LiHe₂⁶⁺ as a right-angled triangle, lowest π state: a lower bound from the local energy, built term by term

An electron moves around these fixed nuclei, with positions (x, y, z) in bohr:
  1: charge 3 at (−0.33, −0.47, 0)
  2: charge 2 at (1.47, −0.47, 0)
  3: charge 2 at (−0.33, 2.05, 0)
E is the lowest level that is odd in z. In atomic units, without the constant repulsion between the nuclei, H = −∇²/2 + V, where V is the sum over the nuclei of −(charge)/(distance from the nucleus). The lowest such state is χ = z times a positive function, as it has no nodes beyond those that its symmetry forces. Since ∇²χ = 0, ∇²(χf) = χΔf, where Δf = ∇²f + 2∇χ·∇f/χ.
A variational calculation with many Gaussians gives E ≈ −2.8981 (computed). The task is to prove a lower bound without a basis set.

Terms that are alike share a coefficient, and are written as sums:
  Σ is over all the nuclei
  Σ_A is over nucleus 1
  Σ_B is over nucleus 2
  Σ_C is over nucleus 3
  Σ_K is over the pair (1, 2), 1.8 apart
  Σ_L is over the pair (1, 3), 2.5 apart
  Σ_M is over the pair (2, 3), 3.1 apart
Inside a sum, a is the electron's distance from the first nucleus and b from the second. So |∇a| = 1 and Δa = 4/a, and c = ∇a·∇b is the cosine of the angle between the directions to the two nuclei. Also r² = x² + y² + z².

The local energy of φ = χ exp(−S) is
  W = Hφ/φ = V + ΔS/2 − |∇S|²/2.
For any state ψ of this symmetry, integration by parts gives ⟨ψ|H − W|ψ⟩ = ∫|∇ψ − ψ∇φ/φ|²/2 ≥ 0, so E ≥ inf W (Barta's inequality). Here S must be finite inside the region. It may have cusps, but no kink across a surface, which would add a delta function to W. W is concave in the coefficients of S, so optimizing them is a convex problem with one constraint for each configuration, and only a few constraints are active. Adding a multiple of f to S changes W at the rate Δf/2 − ∇S·∇f. It can raise the best bound by at most its coefficient times the sum of these rates, weighted by the active constraints' Lagrange multipliers. Limits are for ε → 0⁺. Where W diverges, the constraint is that its leading coefficient is not negative, and the rates are those of that coefficient. The rates use the printed coefficients. Multipliers and optimized values are only computed. The multipliers add up to 1, apart from those where W diverges, and negligible ones are left out. “Proved” means that W ≥ the bound was verified for all configurations by interval arithmetic on boxes, with 1/r as a coordinate far away, and with each pole bounded through its coefficient. Proved bounds are rounded down, and the gaps and their percentages come from the bounds and E as printed.

Start with S = α Σ_A(a) + β Σ_B(a) + γ Σ_C(a), a product of orbitals on all the nuclei. W's poles at the nuclei must not be negative, so α ≥ 3/2, β ≥ 1 and γ ≥ 1. But far away all the ∇a are parallel, so |∇S|² tends to at least 49/4, and the best bound is only −49/8. S needs each cusp only near its own nucleus.

Each new term comes from a scan of simple ones, with additive constants sized from the variational calculation. Every candidate in turn is added, with all the coefficients roughly optimized, and one is picked by how close its bound comes to the computed E, with a penalty for a long formula. The other candidates shown are sampled afterwards, favouring those that gain, but leaving out any that beat it or nearly tie. Pairs of the candidates shown are tried too, though some may be skipped. A pair is kept only if it looks clearly better than those tried that include the term picked and have no tiny coefficient. The search also tries dropping a term that it added earlier. These tries are reported only when they are adopted.

Round 1. About 310 candidates are tried for a term δf, including these:
  f = Σ_K((a − b)³), Δf = Σ_K(−12a²/b + 48a + 12b²/a − 48b − 12ac + 12bc).
  f = ln(2 Σ_A(exp(−0.8a)) + Σ_B(exp(−0.8a)) + Σ_C(exp(−0.8a))).
  f = Σ_M(ab/(a + b)), Δf = Σ_M(4a/(b(a + b)) + 4b/(a(a + b)) + 2c/(a + b) − 2a(3 + c)/(a + b)² − 2b(3 + c)/(a + b)² + 4ab(1 + c)/(a + b)³).
  f = Σ_M(1/(a² + b²)), Δf = Σ_M(−20/(a² + b²)² + 8a²/(a² + b²)³ + 8b²/(a² + b²)³ + 16abc/(a² + b²)³).
  f = ln(1.5 Σ_A(exp(−2a)) + Σ_B(exp(−2a)) + Σ_C(exp(−2a))).
With all the coefficients optimized again:
  f | best δ | bound
  Σ_K((a − b)³) | no gain (meaning under about 1% of what is left to gain)
  ln(2 Σ_A(exp(−0.8a)) + Σ_B(exp(−0.8a)) + Σ_C(exp(−0.8a))) | −1.6 | −2.97
  Σ_M(ab/(a + b)) | 1.7 | −3.80
  Σ_M(1/(a² + b²)) | no gain
  ln(1.5 Σ_A(exp(−2a)) + Σ_B(exp(−2a)) + Σ_C(exp(−2a))) | −0.39 | −3.08
Keep ln(2 Σ_A(exp(−0.8a)) + Σ_B(exp(−0.8a)) + Σ_C(exp(−0.8a))), so that S = α Σ_A(a) + β Σ_B(a) + γ Σ_C(a) + δ ln(2 Σ_A(exp(−0.8a)) + Σ_B(exp(−0.8a)) + Σ_C(exp(−0.8a))).
With δ = −1.65, γ = 0.11, β = 0.2 and α = 0.466, E ≥ −2.969 is proved, which leaves a gap of 0.071 to the computed E.
At the optimum, the active constraints are:
  (1) (0.32, 0, 1.17), 1.4 from nucleus 1: multiplier 0.73
  (2) (−1, −0.8, 0), 0.75 from nucleus 1: multiplier 0.22
  (3) (2, −0.6, 0), 0.55 from nucleus 2: multiplier 0.05

Round 2. About 300 candidates are tried for a term ηf, including these:
  f = ln(Σ(exp(−3a))), for which, with m for the sum, ∇m = Σ((−3 exp(−3a))∇a), Δm = Σ((9 − 12/a) exp(−3a)) and Δf = Δm/m − |∇m|²/m².
  f = ln(Σ(1/(1 + a²))), for which, with m for the sum, ∇m = Σ((−2a/(1 + a²)²)∇a), Δm = Σ(8a²/(1 + a²)³ − 10/(1 + a²)²) and Δf = Δm/m − |∇m|²/m².
  f = Σ_K(ln(a + b)), Δf = Σ_K(4/(a(a + b)) + 4/(b(a + b)) − 2(1 + c)/(a + b)²).
  f = Σ_K(1/(a + b)), Δf = Σ_K(−4/(a(a + b)²) − 4/(b(a + b)²) + 4(1 + c)/(a + b)³).
  f = Σ_M(ln(5 + (a − b)²)), Δf = Σ_M(8(a − b)/(a(5 + (a − b)²)) − 8(a − b)/(b(5 + (a − b)²)) + 4(1 − c)/(5 + (a − b)²) + 8(a − b)²(c − 1)/(5 + (a − b)²)²).
  f = Σ_K(b/(3 + a)), Δf = Σ_K(4/(b(3 + a)) − 4b/(a(3 + a)²) − 2c/(3 + a)² + 2b/(3 + a)³).
With all the coefficients optimized again:
  f | rates at (1), (2), (3) | weighted sum | best η | bound
  ln(Σ(exp(−3a))) | 1.4, −2.0, −4.8 | 0.34 | 0.0073 | −2.966
  ln(Σ(1/(1 + a²))) | 0.242, −0.377, −1.16 | 0.036 | 0.36 | −2.957
  Σ_K(ln(a + b)) | −0.11, −0.31, −0.082 | −0.15 | −0.19 | −2.941
  Σ_K(1/(a + b)) | 0.078, 0.15, 0.11 | 0.095 | 0.22 | −2.948
  Σ_M(ln(5 + (a − b)²)) | 0.32, 0.31, −1.2 | 0.24 | 0.043 | −2.960
  Σ_K(b/(3 + a)) | 0.064, −0.43, 0.29 | −0.033 | −0.58 | −2.953
Keep Σ_K(ln(a + b)), so that S = α Σ_A(a) + β Σ_B(a) + γ Σ_C(a) + δ ln(2 Σ_A(exp(−0.8a)) + Σ_B(exp(−0.8a)) + Σ_C(exp(−0.8a))) + η Σ_K(ln(a + b)).
With η = −0.19, δ = −1.66, γ = 0.11, β = 0.255 and α = 0.52, E ≥ −2.944 is proved, which leaves a gap of 0.046.
At the optimum, the active constraints are:
  (1) (0.29, −0.03, 1.21), 1.4 from nucleus 1: multiplier 0.59
  (2) (−1.35, −0.62, 0), 1.0 from nucleus 1: multiplier 0.34
  (3) (0.5, −0.4, 0), 0.83 from nucleus 1: multiplier 0.07
  (4) (1.47 + ε, −0.47, 0), on nucleus 2: εW → 2β − 1.03δ + 1.11η − 2 (to three digits), multiplier 0.065

Round 3. About 300 candidates are tried for a term ζf, including these:
  f = Σ_M(ab/(0.3 + a + b)), Δf = Σ_M(4a/(b(0.3 + a + b)) + 4b/(a(0.3 + a + b)) + 2c/(0.3 + a + b) − 2a(3 + c)/(0.3 + a + b)² − 2b(3 + c)/(0.3 + a + b)² + 4ab(1 + c)/(0.3 + a + b)³).
  f = Σ_L(1/(a + b)), Δf = Σ_L(−4/(a(a + b)²) − 4/(b(a + b)²) + 4(1 + c)/(a + b)³).
  f = Σ_C(1/(2 + a²)), Δf = Σ_C(8a²/(2 + a²)³ − 10/(2 + a²)²).
  f = Σ_M(ab/(1 + a + b)), Δf = Σ_M(4a/(b(1 + a + b)) + 4b/(a(1 + a + b)) + 2c/(1 + a + b) − 2a(3 + c)/(1 + a + b)² − 2b(3 + c)/(1 + a + b)² + 4ab(1 + c)/(1 + a + b)³).
With all the coefficients optimized again:
  f | rates at (1), (2), (3), (4) | weighted sum | best ζ | bound
  Σ_M(ab/(0.3 + a + b)) | −0.028, −0.47, 1.3, 1.8 | 0.032 | 0.039 | −2.940
  Σ_L(1/(a + b)) | 0.039, 0.082, −0.12, 0 | 0.042 | 0.29 | −2.931
  Σ_C(1/(2 + a²)) | 0.015, 0.045, −0.0041, 0 | 0.024 | 0.44 | −2.932
  Σ_M(ab/(1 + a + b)) | −0.012, −0.46, 1.2, 1.5 | 0.018 | no gain
Keep Σ_L(1/(a + b)), so that S = α Σ_A(a) + β Σ_B(a) + γ Σ_C(a) + δ ln(2 Σ_A(exp(−0.8a)) + Σ_B(exp(−0.8a)) + Σ_C(exp(−0.8a))) + η Σ_K(ln(a + b)) + ζ Σ_L(1/(a + b)).
With ζ = 0.3, η = −0.18, δ = −1.67, γ = 0.13, β = 0.254 and α = 0.521, E ≥ −2.932 is proved, which leaves a gap of 0.034.
At the optimum, the active constraints are:
  (1) (0.3, −0.1, 1.4), 1.6 from nucleus 1: multiplier 0.36
  (2) (−1.4, −0.7, 0), 1.1 from nucleus 1: multiplier 0.33
  (3) (0.34, 0.09, 0), 0.87 from nucleus 1: multiplier 0.22
  (4) (2.2, −0.7, 0), 0.77 from nucleus 2: multiplier 0.09

Round 4. About 300 candidates are tried for a term κf, including these:
  f = ln(0.5 Σ_A(exp(−0.8a)) + Σ_B(exp(−0.8a)) + Σ_C(exp(−0.8a))).
  f = x/(2 + r²)², Δf = 24r²x/(2 + r²)⁴ − 28x/(2 + r²)³.
  f = Σ_K(b/(1 + a)), Δf = Σ_K(4/(b(1 + a)) − 4b/(a(1 + a)²) − 2c/(1 + a)² + 2b/(1 + a)³).
  f = ln(Σ_A(exp(−2a)) + Σ_B(exp(−2a)) + 5 Σ_C(exp(−2a))).
  f = Σ_L(ln(5 + (a − b)²)), Δf = Σ_L(8(a − b)/(a(5 + (a − b)²)) − 8(a − b)/(b(5 + (a − b)²)) + 4(1 − c)/(5 + (a − b)²) + 8(a − b)²(c − 1)/(5 + (a − b)²)²).
  f = z²/(0.5 + r²)², Δf = 6/(0.5 + r²)² − 36z²/(0.5 + r²)³ + 24r²z²/(0.5 + r²)⁴.
  f = ln(Σ(exp(−3a))).
With all the coefficients optimized again:
  f | rates at (1), (2), (3), (4) | weighted sum | best κ | bound
  ln(0.5 Σ_A(exp(−0.8a)) + Σ_B(exp(−0.8a)) + Σ_C(exp(−0.8a))) | 0.27, 0.49, −0.95, −0.18 | 0.034 | 0.19 | −2.928
  x/(2 + r²)² | −0.0069, 0.018, −0.57, 0.040 | −0.12 | −0.053 | −2.929
  Σ_K(b/(1 + a)) | 0.11, −0.40, 0.79, 0.17 | 0.097 | no gain
  ln(Σ_A(exp(−2a)) + Σ_B(exp(−2a)) + 5 Σ_C(exp(−2a))) | 1.3, 0.66, −1.2, −0.93 | 0.34 | 0.043 | −2.919
  Σ_L(ln(5 + (a − b)²)) | 0.24, −0.14, 0.30, 0.058 | 0.11 | 0.073 | −2.924
  z²/(0.5 + r²)² | −0.11, 0.34, 7.7, 0.088 | 1.8 | 0.0021 | −2.930
  ln(Σ(exp(−3a))) | 2.0, 0.57, −1.8, −1.6 | 0.37 | 0.0082 | −2.929
Keep ln(Σ_A(exp(−2a)) + Σ_B(exp(−2a)) + 5 Σ_C(exp(−2a))), so that S = α Σ_A(a) + β Σ_B(a) + γ Σ_C(a) + δ ln(2 Σ_A(exp(−0.8a)) + Σ_B(exp(−0.8a)) + Σ_C(exp(−0.8a))) + η Σ_K(ln(a + b)) + ζ Σ_L(1/(a + b)) + κ ln(Σ_A(exp(−2a)) + Σ_B(exp(−2a)) + 5 Σ_C(exp(−2a))).
With κ = 0.043, ζ = 0.3, η = −0.18, δ = −1.88, γ = 0.122, β = 0.2303 and α = 0.464, E ≥ −2.92 is proved, which leaves a gap of 0.022.
At the optimum, the active constraints are:
  (1) (−0.05, −0.36, 1.37), 1.4 from nucleus 1: multiplier 0.38
  (2) (−1.2, −1, 0), 1.0 from nucleus 1: multiplier 0.28
  (3) (0.15, 0.56, 0), 1.1 from nucleus 1: multiplier 0.15
  (4) (0.8, −0.4, 0), 0.67 from nucleus 2: multiplier 0.08
  (5) (0.2, 0.5, 1.4), 1.8 from nucleus 1: multiplier 0.07
  (6) (2.15, −0.79, 0), 0.75 from nucleus 2: multiplier 0.04

Round 5. About 290 candidates are tried for a term νf, including these:
  f = Σ_K(1/(a + b)).
  f = √(5 + r²), Δf = 5/√(5 + r²) − r²/((5 + r²)√(5 + r²)).
  f = ln(Σ_A(exp(−3a)) + Σ_B(exp(−3a)) + 30 Σ_C(exp(−3a))).
  f = Σ_L(ab/(a + b)), Δf = Σ_L(4a/(b(a + b)) + 4b/(a(a + b)) + 2c/(a + b) − 2a(3 + c)/(a + b)² − 2b(3 + c)/(a + b)² + 4ab(1 + c)/(a + b)³).
  f = Σ_A(1/(0.5 + a²)), Δf = Σ_A(8a²/(0.5 + a²)³ − 10/(0.5 + a²)²).
With all the coefficients optimized again:
  f | rates at (1), (2), (3), (4), (5), (6) | weighted sum | best ν | bound
  Σ_K(1/(a + b)) | 0.118, 0.162, −0.0719, −1.45, 0.102, 0.170 | −0.023 | −0.27 | −2.9163
  √(5 + r²) | −0.043, −0.29, 0.79, 0.81, −0.059, −0.77 | 0.051 | 0.026 | −2.9179
  ln(Σ_A(exp(−3a)) + Σ_B(exp(−3a)) + 30 Σ_C(exp(−3a))) | 2.2, 0.43, −4.3, −5.6, 0.088, −1.8 | −0.20 | −0.0065 | −2.9181
  Σ_L(ab/(a + b)) | −0.24, −0.17, 0.30, 0.53, −0.18, −0.66 | −0.090 | −0.0081 | −2.9183
  Σ_A(1/(0.5 + a²)) | 0.49, 0.77, 0.10, −0.27, 0.31, 0.19 | 0.42 | 0.0030 | −2.9183
Keep Σ_K(1/(a + b)), so that S = α Σ_A(a) + β Σ_B(a) + γ Σ_C(a) + δ ln(2 Σ_A(exp(−0.8a)) + Σ_B(exp(−0.8a)) + Σ_C(exp(−0.8a))) + η Σ_K(ln(a + b)) + ζ Σ_L(1/(a + b)) + κ ln(Σ_A(exp(−2a)) + Σ_B(exp(−2a)) + 5 Σ_C(exp(−2a))) + ν Σ_K(1/(a + b)).
With ν = −0.3, κ = 0.05, ζ = 0.26, η = −0.4, δ = −1.91, γ = 0.119, β = 0.269 and α = 0.488, E ≥ −2.9169 is proved, which leaves a gap of 0.019.
At the optimum, the active constraints are:
  (1) (−1.3, −1, 0), 1.1 from nucleus 1: multiplier 0.4
  (2) (1, −0.44, 0.83), 0.95 from nucleus 2: multiplier 0.24
  (3) (0.28, 0.23, 0), 0.93 from nucleus 1: multiplier 0.18
  (4) (0, 0.6, 1.6), 2.0 from nucleus 1: multiplier 0.16
  (5) (0.2, 0.5, 0), 1.1 from nucleus 1: multiplier 0.02

Round 6. About 290 candidates are tried for a term τf, including these:
  f = Σ_M(a/(3 + b)), Δf = Σ_M(4/(a(3 + b)) − 4a/(b(3 + b)²) − 2c/(3 + b)² + 2a/(3 + b)³).
  f = Σ_L(ab/(a + b)).
  f = x²/(0.5 + r²), Δf = 2/(0.5 + r²) − 18x²/(0.5 + r²)² + 8r²x²/(0.5 + r²)³.
  f = xy/(5 + r²)², Δf = 24r²xy/(5 + r²)⁴ − 36xy/(5 + r²)³.
  f = y/√(0.5 + r²), Δf = 3r²y/((0.5 + r²)²√(0.5 + r²)) − 7y/((0.5 + r²)√(0.5 + r²)).
  f = Σ_L(ln(5 + (a − b)²)).
  f = Σ_M((a − b)⁴), Δf = Σ_M(16(a − b)³/a − 16(a − b)³/b + 24(1 − c)(a − b)²).
With all the coefficients optimized again:
  f | rates at (1), (2), (3), (4), (5) | weighted sum | best τ | bound
  Σ_M(a/(3 + b)) | −0.13, 0.23, 0.23, −0.10, 0.088 | 0.030 | 0.22 | −2.9136
  Σ_L(ab/(a + b)) | −0.26, −0.078, 0.42, −0.24, 0.29 | −0.080 | −0.020 | −2.9149
  x²/(0.5 + r²) | −0.96, −0.55, −0.33, 0.29, 0.69 | −0.52 | −0.0026 | −2.9153
  xy/(5 + r²)² | −0.054, 0.020, −0.022, 0.00022, −0.024 | −0.021 | −0.21 | −2.9139
  y/√(0.5 + r²) | 0.38, 0.16, −2.5, −0.27, −2.9 | −0.36 | −0.014 | −2.9137
  Σ_L(ln(5 + (a − b)²)) | −0.29, 0.0099, 0.55, 0.36, 0.84 | 0.060 | 0.061 | −2.9131
  Σ_M((a − b)⁴) | 0.98, 1.9, 6.3, 0.57, 0.036 | 2.1 | no gain
Keep Σ_L(ln(5 + (a − b)²)), so that S = α Σ_A(a) + β Σ_B(a) + γ Σ_C(a) + δ ln(2 Σ_A(exp(−0.8a)) + Σ_B(exp(−0.8a)) + Σ_C(exp(−0.8a))) + η Σ_K(ln(a + b)) + ζ Σ_L(1/(a + b)) + κ ln(Σ_A(exp(−2a)) + Σ_B(exp(−2a)) + 5 Σ_C(exp(−2a))) + ν Σ_K(1/(a + b)) + τ Σ_L(ln(5 + (a − b)²)).
With τ = 0.06, ν = −0.3, κ = 0.04, ζ = 0.3, η = −0.39, δ = −1.86, γ = 0.097, β = 0.267 and α = 0.528, E ≥ −2.9136 is proved, which leaves a gap of 0.016.

In all, S = 0.528 Σ_A(a) + 0.267 Σ_B(a) + 0.097 Σ_C(a) − 1.86 ln(2 Σ_A(exp(−0.8a)) + Σ_B(exp(−0.8a)) + Σ_C(exp(−0.8a))) − 0.39 Σ_K(ln(a + b)) + 0.3 Σ_L(1/(a + b)) + 0.04 ln(Σ_A(exp(−2a)) + Σ_B(exp(−2a)) + 5 Σ_C(exp(−2a))) − 0.3 Σ_K(1/(a + b)) + 0.06 Σ_L(ln(5 + (a − b)²))
gives E ≥ −2.9136. The gap is 0.53% of the binding energy, −E.